Sums of squares for the gap of a 5-state chain with a matrix-product ground state

On an infinite chain with the states |0⟩, |1⟩, |2⟩, |3⟩, |4⟩, Ω has amplitudes ⋯A(s₁)A(s₂)⋯, where
A(0) = [[0,1,0], [0,0,1], [−1,0,0]]
A(1) = [[0,2,0], [0,0,−1], [1,0,0]]
A(2) = [[2,0,0], [0,2,0], [0,0,−1]]
A(3) = [[0,1,0], [0,0,2], [2,0,0]]
A(4) = [[0,0,1], [1,0,0], [0,−2,0]]
In H = Σhᵢ, each h = 3P₁ + P₂ + P₃ acts on 2 adjacent sites. The P's project on the spans of these vectors:
P₁: |00⟩ + |01⟩ − |03⟩ + |24⟩; |00⟩ + |01⟩ + |10⟩ + |11⟩; |00⟩ − |11⟩ − |13⟩ − |42⟩; |01⟩ + |03⟩ − |10⟩ − |42⟩; |00⟩ + |01⟩ + |03⟩ − |24⟩ + |30⟩ + |31⟩; |00⟩ − |01⟩ + |03⟩ − |30⟩ + |31⟩ − |33⟩; 2|00⟩ − |01⟩ + |11⟩ − |24⟩ − |30⟩ + |33⟩; |01⟩ − 2|03⟩ + |10⟩ + |13⟩ − |24⟩ − |30⟩ + |33⟩
P₂: |02⟩ + |12⟩ − |20⟩ − |21⟩; 2|02⟩ − 2|12⟩ + |20⟩ − |21⟩ + |23⟩ + 2|32⟩; |02⟩ + 2|20⟩ − |23⟩ + |32⟩ + 3|44⟩; |02⟩ + |20⟩ − |21⟩ − |23⟩ − 2|32⟩ − 3|44⟩
P₃: |34⟩ + 2|40⟩ + |41⟩; |04⟩ − 3|14⟩ + 2|22⟩ + |40⟩ − |43⟩; 3|04⟩ + 2|14⟩ − |22⟩ − |34⟩ + |40⟩ + |41⟩ − |43⟩; |04⟩ + 2|14⟩ + |22⟩ + 2|40⟩ − 3|41⟩ − 2|43⟩
Bound the bulk gap Δ.

All bounds are rounded outwards (lower ones down, upper ones up). The percentage width comes from the printed bounds.

The entries of A(s₁)A(s₂) give the 2-site states that occur in Ω:
(1,1): |04⟩ + 2|14⟩ + 4|22⟩ + |34⟩ − |40⟩ + |41⟩ + 2|43⟩
(1,2): 2|02⟩ + 4|12⟩ + 2|20⟩ + 4|21⟩ + 2|23⟩ + 2|32⟩ − 2|44⟩
(1,3): |00⟩ − |01⟩ + 2|03⟩ + 2|10⟩ − 2|11⟩ + 4|13⟩ + 2|24⟩ + |30⟩ − |31⟩ + 2|33⟩ − |42⟩
(2,1): −|00⟩ + |01⟩ + 2|03⟩ + |10⟩ − |11⟩ − 2|13⟩ + 2|24⟩ − 2|30⟩ + 2|31⟩ + 4|33⟩ + 2|42⟩
(2,2): −2|04⟩ + 2|14⟩ + 4|22⟩ − 4|34⟩ + |40⟩ + 2|41⟩ + |43⟩
(2,3): −|02⟩ + |12⟩ + 2|20⟩ − 2|21⟩ + 4|23⟩ − 2|32⟩ + |44⟩
(3,1): −2|02⟩ + 2|12⟩ + |20⟩ − |21⟩ − 2|23⟩ + 4|32⟩ − 2|44⟩
(3,2): −|00⟩ − 2|01⟩ − |03⟩ + |10⟩ + 2|11⟩ + |13⟩ + 2|24⟩ + 2|30⟩ + 4|31⟩ + 2|33⟩ − 4|42⟩
(3,3): −|04⟩ + |14⟩ + |22⟩ + 2|34⟩ − 2|40⟩ + 2|41⟩ − 4|43⟩
They span 9 of 25 dimensions. Products of length 2 span all 3×3 matrices and 3 sites have exactly 9 zero-energy states. So on any longer stretch those differ only by their end indices, and Ω is the infinite chain's only one.

The transfer map E(X) = ΣA(s)XA(s)ᵀ is [[4,6,1], [1,4,6], [6,4,1]] on X₁₁,X₂₂,X₃₃ and [[4,1,1], [−2,−2,2], [3,−2,−2]] on X₁₂,X₂₃,X₃₁ (likewise transposed). From (x − 11)(x² + 2x + 10)(x³ − 9x − 44)² = 0 its top eigenvalue is λ = 11, with left eigenvector L = diag(46, 64, 43) and right R = diag(1, 1, 1). The next in modulus is 4.37, so the correlation length is 1.08.

One site has density matrix [[153,−15,0,88,0], [−15,291,0,50,0], [0,0,483,0,0], [88,50,0,474,0], [0,0,0,0,282]]/1683. A single mode Σₓe^(ikx)(Oₓ − ⟨O⟩)Ω is orthogonal to Ω, so Δ is at most its energy f/S, where f and S are the Fourier sums over all x of ⟨O₀†HOₓ⟩ and of the connected Cₓ = ⟨O₀†Oₓ⟩. Cₓ and S come from unrounded values. The 9 best distinct bounds from the |s⟩⟨t|, with k the best multiple of π/2 or π/3 for each O:
O | ⟨O⟩ | C₀, C₁, C₂ | f | k | S | Δ ≤
|2⟩⟨0| | 0 | 1/11, −10/6171, 0.00102 | 0.136 − 0.0121 cos k | 0 | 0.0957 | 1.30
|2⟩⟨1| | 0 | 97/561, 58/2057, 0.0197 | 0.213 + 0.0282 cos k | 0 | 0.289 | 0.835
|2⟩⟨2| | 161/561 | 0.205, 0.0150, −0.00397 | 0.3489 − 0.02525 cos k | 0 | 0.2264 | 1.43
|2⟩⟨3| | 0 | 158/561, −224/6171, 0.0137 | 0.468 − 0.00957 cos k | π | 0.385 | 1.25
|2⟩⟨4| | 0 | 94/561, −20/2057, 0.00996 | 0.228 − 0.00373 cos k | π | 0.204 | 1.14
|3⟩⟨0| | 8/153 | 0.0882, −0.0162, −0.00178 | 0.185 − 0.0176 cos k | 2π/3 | 0.110 | 1.77
|3⟩⟨2| | 0 | 161/561, −224/6171, 0.0137 | 0.629 − 0.0870 cos k | π | 0.390 | 1.84
|4⟩⟨0| | 0 | 1/11, −8/1683, 0.00235 | 0.1824 − 0.007971 cos k | π | 0.1037 | 1.84
|4⟩⟨1| | 0 | 97/561, 0.0234, −0.00160 | 0.356 + 0.0561 cos k | 0 | 0.225 | 1.84
Optimizing a plane wave of one tensor B that replaces the A's on 1, 2, 3 sites (36, 180, 900 parameters, 5 s) gives Δ ≤ 0.364, 0.273, 0.251 at k = 0.

Lower bounds. Let εₘ be the least nonzero level of m consecutive terms with open ends. Terms more than 1 apart commute, so their products are ≥ 0, and ‖h‖ ≤ 3. Squaring the block and adding its translates, as Knabe did, then gives Δ ≥ (mεₘ − 3)/(m − 1), which no length below makes positive. More flexibly, a semidefinite program makes Σᵢⱼhᵢhⱼ/(m − |i − j|) − γΣhᵢ/m + Y⊗1 − 1⊗Y ≥ 0 on the block, where Y acts on the excited states of m − 1 terms, within each class of strings that they connect. Over all translates Y cancels and only distant products are missing, so H² ≥ γH and Δ ≥ γ.
m | largest matrix | εₘ ≥ | unknowns in Y | γ | seconds
2 | 47 | 0.1526 | 56 | fails (≈ −0.94) | 0.04
3 | 219 | 0.2019 | 2322 | 0.0893 | 5

What mattered at m = 3. Each version of that inequality is limited by a worst block state (uncertified), whose products at distance 0, 1, … add up to about the best γ, in units of its energy. With Y = 0 it has 23, 52, 25% of its energy on successive terms, whereas Y forces equal shares.
version | % of its energy in the leading parts of h | products by distance | γ
Y = 0 | P₁: 53, P₂: 25, P₃: 22 | 2.057, −2.641, 0.125 | none
no products beyond distance 1 | P₁: 48, P₂: 29, P₃: 23 | 1.961, −2.325 | none
full | P₁: 38, P₂: 33, P₃: 29 | 1.7594, −1.8322, 0.1622 | 0.0893
The best trial state puts 46, 27, 27% of its energy in P₁, P₂, P₃.

So 0.0893 ≤ Δ ≤ 0.251, a width of 64% of the upper bound. A ring of 6 sites has gap 0.242 (uncertified).